The hyperfine ground state of a manganese ion with 7 nuclei

A spin 5/2, S₁, has H = Σ A S₁·I (model values, MHz) with 1 × ⁵⁵Mn (I = 5/2, A = 20), 2 × ³⁵Cl (I = 3/2, A = 5) and 4 × ³⁵Cl (I = 3/2, A = −3). Bound the lowest energy E₀.

Bounds are rounded outwards (lower ones down, upper ones up), term by term in the sums for δ. Errors come from the printed bounds.

E₀ is at least the sum of the minima of H's parts, and for spins a ≤ b a dot product lies between −a(b+1) and ab. Nucleus by nucleus, E₀ ≥ −20×(5/2)×(5/2 + 1) − 2×5×(3/2)×(5/2 + 1) − 4×3×(5/2)×(3/2) = −272.5.

Call the groups' total spins S₂ to S₄. A star of bonds has no sign problem, so by Perron–Frobenius the ground state has each at its largest size, K = 5/2 for S₂, 2×3/2 = 3 for S₃ and 4×3/2 = 6 for S₄. Lieb–Mattis gives its total spin, S = |5/2 + 3 − 6 − 5/2| = 3. The collinear state gives E₀ ≤ −(5/2)×(20×5/2 + 5×3 + 3×6) = −207.5, and group by group E₀ ≥ −20×(5/2)×(5/2 + 1) − 5×(5/2)×(3 + 1) − 3×(5/2)×6 = −270.

Slice the couplings into nested layers, each with one coupling to a sum of spins S(…):
  15 S₁·S₂ ≥ −15×(5/2)×(5/2 + 1) = −131.25
  5 S₁·S(2,3) ≥ −5×(5/2)×(11/2 + 1) = −81.25
  −3 S₁·S₄ ≥ −3×(5/2)×6 = −45
So E₀ ≥ −257.5.

The negative couplings give at least −45, and the positive ones can be treated better. Split S₁ into 5 spins 1/2, and minimize each alone. For spin 1/2 and A > 0 the ground state has every group up and the central spin down, mixed with single flip-flops. Its energy is −ΣAK/2 − δ, where the secular equation reads δ = Σ A²K/(2ΣAK + 2δ − A). Here 2ΣAK = 130 and A²K = 20²×5/2 = 1000, 5²×3 = 75. The right side falls with δ, so upper and lower bounds alternate, starting from half the largest A:
  δ ≤ 10 gives δ ≥ 1000/130 + 75/145 ≥ 7.692 + 0.517 = 8.209
  δ ≥ 8.209 gives δ ≤ 1000/126.418 + 75/141.418 ≤ 7.911 + 0.531 = 8.442
  δ ≤ 8.442 gives δ ≥ 1000/126.884 + 75/141.884 ≥ 7.8812 + 0.5286 = 8.4098
  δ ≥ 8.4098 gives δ ≤ 1000/126.8196 + 75/141.8196 ≤ 7.8853 + 0.5289 = 8.4142
So E₀ ≥ −45 − 5×(130/4 + 8.4142) = −249.571.

From above, couple spins of sizes a and b to c (a ⊗ b → c), step by step. In a coupled state Sᵢ acts as gᵢS(X) (projection theorem), with g = 1 at first. Joining X to Y adds the energy G times the product S(X)·S(Y), where G = Σ A gᵢgⱼ over the bonds between them:
  Align S(2,3) to 11/2: g = 5/11 for spin 5/2 and 6/11 for spin 3.
  S₁ with S(2,3), 5/2 ⊗ 11/2 → 3: product (12 − 8.75 − 35.75)/2 = −16.25, G = 20×(5/11) + 5×(6/11) = 130/11, energy −4225/22; g scales by (8.75 − 16.25)/12 = −5/8 and 13/8.
  S(1,2,3) with S₄, 3 ⊗ 6 → 3: product (12 − 12 − 42)/2 = −21, G = −3×(−5/8) = 1.875, energy −39.375.
So E₀ ≤ −4225/22 − 39.375 = −20365/88, with S = 3.

Diagonalizing 217 states certifies −239.09 ≤ E₀ ≤ −239.08 MHz. Measured from the upper end, and relative to the 31.58 that it gains below the collinear state, the errors are 106% for nuclei, 97.9% for groups, 58% for layers, 33% for δ and 24% for the coupled state. At total Sᶻ = 3, ⟨Sᶻ⟩ ≈ 1.673 for S₁, −1.670 for S₂, −2.220 for S₃ and 5.217 for S₄.